Does a stack of five dielectric layers reflect at every angle up to 90°?

An infinite stack of period 1 has thicknesses d = 0.4, 0.15, 0.25, 0.05 and 0.15 and permittivities ε = 2, 10, 16, 20 and 16. Let ν be the period over the vacuum wavelength, and λ = (2πν)². Light that has angle θ in vacuum obeys −(p u′)′ = λ w u, with p = 1 and w = ε − sin²θ for TE waves, or p = 1/ε and w = 1 − sin²θ/ε for TM waves. The first gap runs from ν₁ to ν₂. Is any frequency in it for both polarizations and all θ ≤ 90°?

Bounds are rounded outwards (lower ones down, upper ones up). Percentages come from the printed numbers.

As θ grows w falls, so by min–max every edge rises, and only ν₂ at 0° and ν₁ at 90° matter. At 0° the two polarizations have the same bands, so start there with TE. The edges are the two lowest antiperiodic eigenvalues λⱼ = 1/xⱼ, and by Hadamard's theorem the period's transfer matrix has (2 + tr T)/4 = Π(1 − λxⱼ). A layer with r = d/p, m = wd and φ² = λrm multiplies (u, pu′) by [[cos φ, r sin φ/φ], [−λm sin φ/φ, cos φ]]. The running product T is a power series with exact rational coefficients, shown here cut short and rounded:

through layer | r | m | T₁₁ | T₁₂ | T₂₁ | T₂₂
1 | 0.4 | 0.8 | 1 − 0.16λ + 0.0042667λ² | 0.4 − 0.021333λ | −0.8λ + 0.042667λ² | 1 − 0.16λ + 0.0042667λ²
2 | 0.15 | 1.5 | 1 − 0.3925λ + 0.035276λ² | 0.55 − 0.095958λ | −2.3λ + 0.42892λ² | 1 − 0.8725λ + 0.078876λ²
3 | 0.25 | 4 | 1 − 1.4675λ + 0.47626λ² | 0.8 − 0.63075λ | −6.3λ + 3.8156λ² | 1 − 3.5725λ + 1.3073λ²
4 | 0.05 | 1 | 1 − 1.8075λ + 0.70645λ² | 0.85 − 0.82979λ | −7.3λ + 5.4489λ² | 1 − 4.3975λ + 2.0341λ²
5 | 0.15 | 2.4 | 1 − 3.0825λ + 1.9202λ² | 1 − 1.6514λ | −9.7λ + 11.245λ² | 1 − 6.6175λ + 4.9450λ²

The full, unrounded product has
(2 + tr T)/4 ≈ 1 − 2.425 λ + 1.71630 λ² − 0.473889 λ³ + 0.0696209 λ⁴ − 0.00635061 λ⁵ + …

The xⱼ are the Green's operator's eigenvalues, all positive, and Newton's identities give its traces sₙ = Σ xⱼⁿ:
s₁ = Σr Σm/4 = 1×9.7/4 = 2.425
s₂ ≈ 2.425 s₁ − 1.71630 × 2 ≈ 2.44803
s₃ ≈ 2.425 s₂ − 1.71630 s₁ + 0.473889 × 3 ≈ 3.19611
s₄ ≈ 2.425 s₃ − 1.71630 s₂ + 0.473889 s₁ − 0.0696209 × 4 ≈ 4.41971
s₅ ≈ 2.425 s₄ − 1.71630 s₃ + 0.473889 s₂ − 0.0696209 s₁ + 0.00635061 × 5 ≈ 6.25533

Since x₁ ≤ s₁, ν₁ ≥ 0.102 (Lyapunov, Krein). The ratio sₙ/sₙ₋₁ bounds x₁ from below, being a weighted mean of the xⱼ. Likewise the roots of (s₃ − xs₂)(s₅ − xs₄) = (s₄ − xs₃)² are Ritz values, and bound x₁ and x₂ from below. From these s₂ to s₅, x² − 1.9643x + 0.75916 ≈ 0, so x₁ ≥ 1.4354 and x₂ ≥ 0.528. Each leaves less of s₅ for the other: x₁⁵ + x₂⁵ ≤ s₅, with x₂ ≤ x₁, gives x₁ ≤ 1.4411 and x₂ ≤ 0.695. The exact traces confirm all four. Without rounding, in terms of ν = 1/(2π√x), and ending at other traces, against a true gap of about 0.073499 (uncertified, from the roots of 2 + tr T):

last trace | ν₁ | ν₂ | share of the gap proved
1 | ≥ 0.102 | ≥ 0.144 | none
2 | [0.127, 0.159] | ≥ 0.151 | none
3 | [0.1311, 0.1393] | ≥ 0.159 | 26.8%
4 | [0.1321, 0.1345] | [0.170, 0.322] | 48.3%
5 | [0.13258, 0.13284] | [0.191, 0.219] | 79.1%
6 | [0.132648, 0.132667] | [0.2026, 0.2080] | 95.1%
7 | [0.1326539, 0.1326552] | [0.20554, 0.20645] | 99.2%
8 | [0.1326543, 0.1326545] | [0.20605, 0.20621] | 99.9%
9 | [0.1326543, 0.1326544] | [0.206136, 0.206162] | 99.98%

For TM at 90°:

through layer | r | m | T₁₁ | T₁₂ | T₂₁ | T₂₂
1 | 0.8 | 0.2 | 1 − 0.08λ + 0.0010667λ² | 0.8 − 0.021333λ | −0.2λ + 0.0053333λ² | 1 − 0.08λ + 0.0010667λ²
2 | 1.5 | 0.135 | 1 − 0.48125λ + 0.029000λ² | 2.3 − 0.27296λ | −0.335λ + 0.040940λ² | 1 − 0.28925λ + 0.017400λ²
3 | 4 | 0.234375 | 1 − 2.29λ + 0.66434λ² | 6.3 − 3.1331λ | −0.569375λ + 0.34738λ² | 1 − 1.2971λ + 0.33781λ²
4 | 1 | 0.0475 | 1 − 2.8831λ + 1.0707λ² | 7.3 − 4.5877λ | −0.616875λ + 0.47006λ² | 1 − 1.6201λ + 0.51990λ²
5 | 2.4 | 0.140625 | 1 − 4.5324λ + 2.7734λ² | 9.7 − 9.8427λ | −0.7575λ + 0.98751λ² | 1 − 2.8154λ + 1.5009λ²

The full, unrounded product has
(2 + tr T)/4 ≈ 1 − 1.8369375 λ + 1.0685816 λ² − 0.24588097 λ³ + 0.030190678 λ⁴ − 0.0023022720 λ⁵ + …

s₁ = Σr Σm/4 = 9.7×0.7575/4 = 1.8369375
s₂ ≈ 1.8369375 s₁ − 1.0685816 × 2 ≈ 1.2371762
s₃ ≈ 1.8369375 s₂ − 1.0685816 s₁ + 0.24588097 × 3 ≈ 1.0473407
s₄ ≈ 1.8369375 s₃ − 1.0685816 s₂ + 0.24588097 s₁ − 0.030190678 × 4 ≈ 0.93278095
s₅ ≈ 1.8369375 s₄ − 1.0685816 s₃ + 0.24588097 s₂ − 0.030190678 s₁ + 0.0023022720 × 5 ≈ 0.85454236

From these s₂ to s₅, x² − 1.406155x + 0.4364317 ≈ 0, so x₁ ≥ 0.94367 and x₂ ≥ 0.462. Then x₁ ≤ 0.96423 and x₂ ≤ 0.639. The exact traces confirm all four. Without rounding, in terms of ν = 1/(2π√x), and ending at other traces, against a true gap of about 0.0511104:

last trace | ν₁ | ν₂ | share of the gap proved
1 | ≥ 0.117 | ≥ 0.166 | none
2 | [0.150, 0.194] | ≥ 0.179 | none
3 | [0.157, 0.173] | ≥ 0.182 | 17.6%
4 | [0.1605, 0.1677] | [0.187, 0.397] | 37.8%
5 | [0.1620, 0.1639] | [0.199, 0.235] | 68.7%
6 | [0.16263, 0.16282] | [0.2102, 0.2165] | 92.7%
7 | [0.162693, 0.162710] | [0.21324, 0.21418] | 98.9%
8 | [0.1626989, 0.1627003] | [0.21372, 0.21387] | 99.8%
9 | [0.1626994, 0.1626996] | [0.213797, 0.213818] | 99.97%

So ν₁ at 90° lies in [0.1626994, 0.1626996] for TM, and nine traces likewise put it in [0.13753, 0.13754] for TE, against [0.206136, 0.206162] for ν₂ at 0°. Hence 0.1626996 < ν < 0.206136 is in the gap throughout, which is 59% of the gap proved at 0°.